A sum of squares for eight Majorana fermions with six couplings

The γᵢ are Hermitian, with γᵢγⱼ + γⱼγᵢ = 2δᵢⱼ, and act on 16 states, of both fermion parities. A string is a Hermitian product such as iγ₁γ₂, and squares to 1. Enclose the lowest eigenvalue E₀ of
  (a) H = −γ₁γ₃γ₆γ₇ + γ₁γ₄γ₅γ₇ + γ₂γ₃γ₆γ₈ + γ₂γ₄γ₇γ₈ − γ₃γ₄γ₅γ₈ − γ₃γ₆γ₇γ₈
  (b) H = γ₁γ₃γ₆γ₇ − 2γ₁γ₄γ₅γ₇ − γ₂γ₃γ₆γ₈ − 2γ₂γ₄γ₇γ₈ − γ₃γ₄γ₅γ₈ + 2γ₃γ₆γ₇γ₈
  (c) H = 3γ₁γ₃γ₆γ₇ + 2γ₁γ₄γ₅γ₇ − 3γ₂γ₃γ₆γ₈ + 3γ₂γ₄γ₇γ₈ − γ₃γ₄γ₅γ₈ + 2γ₃γ₆γ₇γ₈

Bounds are rounded outwards (lower ones down, upper ones up). Unless stated otherwise, percentages come from the rounded numbers as printed.

(a) Giving each term its own lowest eigenvalue, E₀ ≥ −6. The aim is to write the energy as a constant plus squares A†A, whose means cannot be negative. Take
  A₁ = 9γ₁γ₄γ₅γ₇ + 4γ₃γ₄γ₅γ₆ − 4γ₁γ₂γ₅γ₈ − 4γ₁γ₃γ₇γ₈
    A₁² = 129 − 72γ₁γ₃γ₆γ₇ + 72γ₂γ₄γ₇γ₈ − 72γ₃γ₄γ₅γ₈ + 32γ₂γ₃γ₅γ₇
  A₂ = 9 + 4γ₁γ₄γ₅γ₇ + 4γ₂γ₃γ₆γ₈ − 4γ₃γ₆γ₇γ₈
    A₂² = 129 + 72γ₁γ₄γ₅γ₇ + 72γ₂γ₃γ₆γ₈ − 72γ₃γ₆γ₇γ₈ − 32γ₁γ₂γ₃γ₄γ₅γ₆γ₇γ₈
Let W = A₁² + A₂², and compare it with the energy term by term:
operator | coefficient in W | in 72H
γ₁γ₃γ₆γ₇ | −72 | −72
γ₁γ₄γ₅γ₇ | 72 | 72
γ₂γ₃γ₆γ₈ | 72 | 72
γ₂γ₄γ₇γ₈ | 72 | 72
γ₃γ₄γ₅γ₈ | −72 | −72
γ₃γ₆γ₇γ₈ | −72 | −72
γ₂γ₃γ₅γ₇ | 32 | 0
γ₁γ₂γ₃γ₄γ₅γ₆γ₇γ₈ | −32 | 0
1 | 129 + 129 = 258 | 0
So 72H = W − 258 − 32γ₂γ₃γ₅γ₇ + 32γ₁γ₂γ₃γ₄γ₅γ₆γ₇γ₈. As ⟨W⟩ ≥ 0 and no string's mean exceeds 1 in size, E₀ ≥ (−258 − 32 − 32)/72 = −161/36 ≥ −4.4723.

For an upper bound, start from the state with γ₁γ₄γ₅γ₇ = γ₂γ₃γ₆γ₈ = γ₂γ₄γ₇γ₈ = −1, γ₃γ₄γ₅γ₈ = 1. With c = cos θ and s = sin θ, U = exp(iθG/2) has U†PU = cP + i·sPG if P anticommutes with G. Apply U in turn for
  G = iγ₂γ₇, c₁ = 15/17, s₁ = −8/17
  G = iγ₁γ₂γ₃γ₄γ₆γ₈, c₂ = 12/13, s₂ = −5/13
Only products of the fixed strings have nonzero means in the starting state, so ⟨γ₁γ₃γ₆γ₇⟩ = −s₂ = 5/13, ⟨γ₁γ₄γ₅γ₇⟩ = ⟨γ₂γ₃γ₆γ₈⟩ = −c₁ = −15/17, ⟨γ₂γ₄γ₇γ₈⟩ = −c₂ = −12/13, ⟨γ₃γ₄γ₅γ₈⟩ = c₂ = 12/13, ⟨γ₃γ₆γ₇γ₈⟩ = −s₁c₂ = 96/221. This gives ⟨H⟩ = −5/13 − 15/17 − 15/17 − 12/13 − 12/13 − 96/221 = −979/221 ≤ −4.4298.

Hence −4.4723 ≤ E₀ ≤ −4.4298, a gap of 0.96% of the trial energy's depth below the spectrum's mean (at 0). Numerically (uncertified) E₀ ≈ −4.4495, so the lower bound has 54% of the slack. Of the unrounded lower bound's slack in the ground state, in shares rounded to add up, the squares in turn hold 50%, 50%, and the leftover terms 0%.

(b) Term by term, E₀ ≥ −9. Take
  A₁ = 4γ₂γ₄γ₇γ₈ + 2γ₂γ₃γ₄γ₆ − γ₃γ₄γ₆γ₇ + 2γ₁γ₂γ₅γ₈
    A₁² = 25 + 16γ₃γ₆γ₇γ₈ − 8γ₂γ₃γ₆γ₈ − 16γ₁γ₄γ₅γ₇ − 4γ₁γ₂γ₃γ₄γ₅γ₆γ₇γ₈
  A₂ = 3 + γ₁γ₃γ₆γ₇ − 2γ₂γ₄γ₇γ₈ − γ₃γ₄γ₅γ₈
    A₂² = 15 + 6γ₁γ₃γ₆γ₇ − 12γ₂γ₄γ₇γ₈ − 6γ₃γ₄γ₅γ₈ − 4γ₂γ₃γ₅γ₇
Let W = 3A₁² + 4A₂²:
operator | in W | in 24H
γ₁γ₃γ₆γ₇ | 4·6 = 24 | 24
γ₁γ₄γ₅γ₇ | 3·(−16) = −48 | −48
γ₂γ₃γ₆γ₈ | 3·(−8) = −24 | −24
γ₂γ₄γ₇γ₈ | 4·(−12) = −48 | −48
γ₃γ₄γ₅γ₈ | 4·(−6) = −24 | −24
γ₃γ₆γ₇γ₈ | 3·16 = 48 | 48
γ₁γ₂γ₃γ₄γ₅γ₆γ₇γ₈ | 3·(−4) = −12 | 0
γ₂γ₃γ₅γ₇ | 4·(−4) = −16 | 0
1 | 3·25 + 4·15 = 135 | 0
So 24H = W − 135 + 12γ₁γ₂γ₃γ₄γ₅γ₆γ₇γ₈ + 16γ₂γ₃γ₅γ₇. Thus E₀ ≥ (−135 − 12 − 16)/24 = −163/24 ≥ −6.7917.

For an upper bound, start from the state with γ₁γ₄γ₅γ₇ = γ₃γ₄γ₅γ₈ = γ₂γ₃γ₆γ₈ = γ₂γ₄γ₇γ₈ = 1. Apply U in turn for
  G = iγ₂γ₇, c₁ = 4/5, s₁ = −3/5
  G = iγ₁γ₂γ₃γ₄γ₆γ₈, c₂ = 40/41, s₂ = −9/41
Then ⟨γ₁γ₃γ₆γ₇⟩ = s₂ = −9/41, ⟨γ₁γ₄γ₅γ₇⟩ = ⟨γ₂γ₃γ₆γ₈⟩ = c₁ = 4/5, ⟨γ₂γ₄γ₇γ₈⟩ = ⟨γ₃γ₄γ₅γ₈⟩ = c₂ = 40/41, ⟨γ₃γ₆γ₇γ₈⟩ = s₁c₂ = −24/41. This gives ⟨H⟩ = −9/41 − 2·(4/5) − 4/5 − 2·(40/41) − 40/41 + 2·(−24/41) = −1377/205 ≤ −6.7170.

Hence −6.7917 ≤ E₀ ≤ −6.7170, a gap of 1.1% of the trial energy's depth below the spectrum's mean (at 0). Numerically E₀ ≈ −6.7417, so the lower bound has 67% of the slack. The squares hold 63%, 37%, and the leftover terms 0%.

(c) Term by term, E₀ ≥ −14. Take
  A₁ = 2 + 5γ₃γ₆γ₇γ₈ + 3γ₂γ₇ − 2γ₁γ₃γ₄γ₅γ₆γ₈
    A₁†A₁ = 42 + 20γ₃γ₆γ₇γ₈ − 30γ₂γ₃γ₆γ₈ + 20γ₁γ₄γ₅γ₇ + 12γ₁γ₂γ₃γ₄γ₅γ₆γ₇γ₈
  A₂ = 5γ₃γ₆γ₇γ₈ + 3γ₁γ₈ + 3γ₂γ₃γ₄γ₆ + γ₄γ₅γ₆γ₇
    A₂†A₂ = 44 + 30γ₁γ₃γ₆γ₇ + 30γ₂γ₄γ₇γ₈ − 10γ₃γ₄γ₅γ₈ + 6γ₂γ₃γ₅γ₇
Let W = A₁†A₁ + A₂†A₂:
operator | in W | in 10H
γ₁γ₃γ₆γ₇ | 30 | 30
γ₁γ₄γ₅γ₇ | 20 | 20
γ₂γ₃γ₆γ₈ | −30 | −30
γ₂γ₄γ₇γ₈ | 30 | 30
γ₃γ₄γ₅γ₈ | −10 | −10
γ₃γ₆γ₇γ₈ | 20 | 20
γ₁γ₂γ₃γ₄γ₅γ₆γ₇γ₈ | 12 | 0
γ₂γ₃γ₅γ₇ | 6 | 0
1 | 42 + 44 = 86 | 0
So 10H = W − 86 − 12γ₁γ₂γ₃γ₄γ₅γ₆γ₇γ₈ − 6γ₂γ₃γ₅γ₇. Thus E₀ ≥ (−86 − 12 − 6)/10 = −52/5 = −10.4.

For an upper bound, start from the state with γ₁γ₄γ₅γ₇ = γ₂γ₄γ₇γ₈ = −1, γ₃γ₄γ₅γ₈ = γ₂γ₃γ₆γ₈ = 1. Apply U in turn for
  G = iγ₁γ₂γ₃γ₄γ₆γ₈, c₁ = 4/5, s₁ = 3/5
  G = iγ₂γ₇, c₂ = 24/25, s₂ = −7/25
Then ⟨γ₁γ₃γ₆γ₇⟩ = −s₁c₂ = −72/125, ⟨γ₁γ₄γ₅γ₇⟩ = −c₂ = −24/25, ⟨γ₂γ₃γ₆γ₈⟩ = c₂ = 24/25, ⟨γ₂γ₄γ₇γ₈⟩ = −c₁ = −4/5, ⟨γ₃γ₄γ₅γ₈⟩ = c₁ = 4/5, ⟨γ₃γ₆γ₇γ₈⟩ = s₂ = −7/25. This gives ⟨H⟩ = 3·(−72/125) + 2·(−24/25) − 3·(24/25) + 3·(−4/5) − 4/5 + 2·(−7/25) = −10.288.

Hence −10.4 ≤ E₀ ≤ −10.288, a gap of 1.1% of the trial energy's depth below the spectrum's mean (at 0). Numerically E₀ ≈ −10.3198, so the lower bound has 72% of the slack. The squares hold 58%, 42%, and the leftover terms 0%.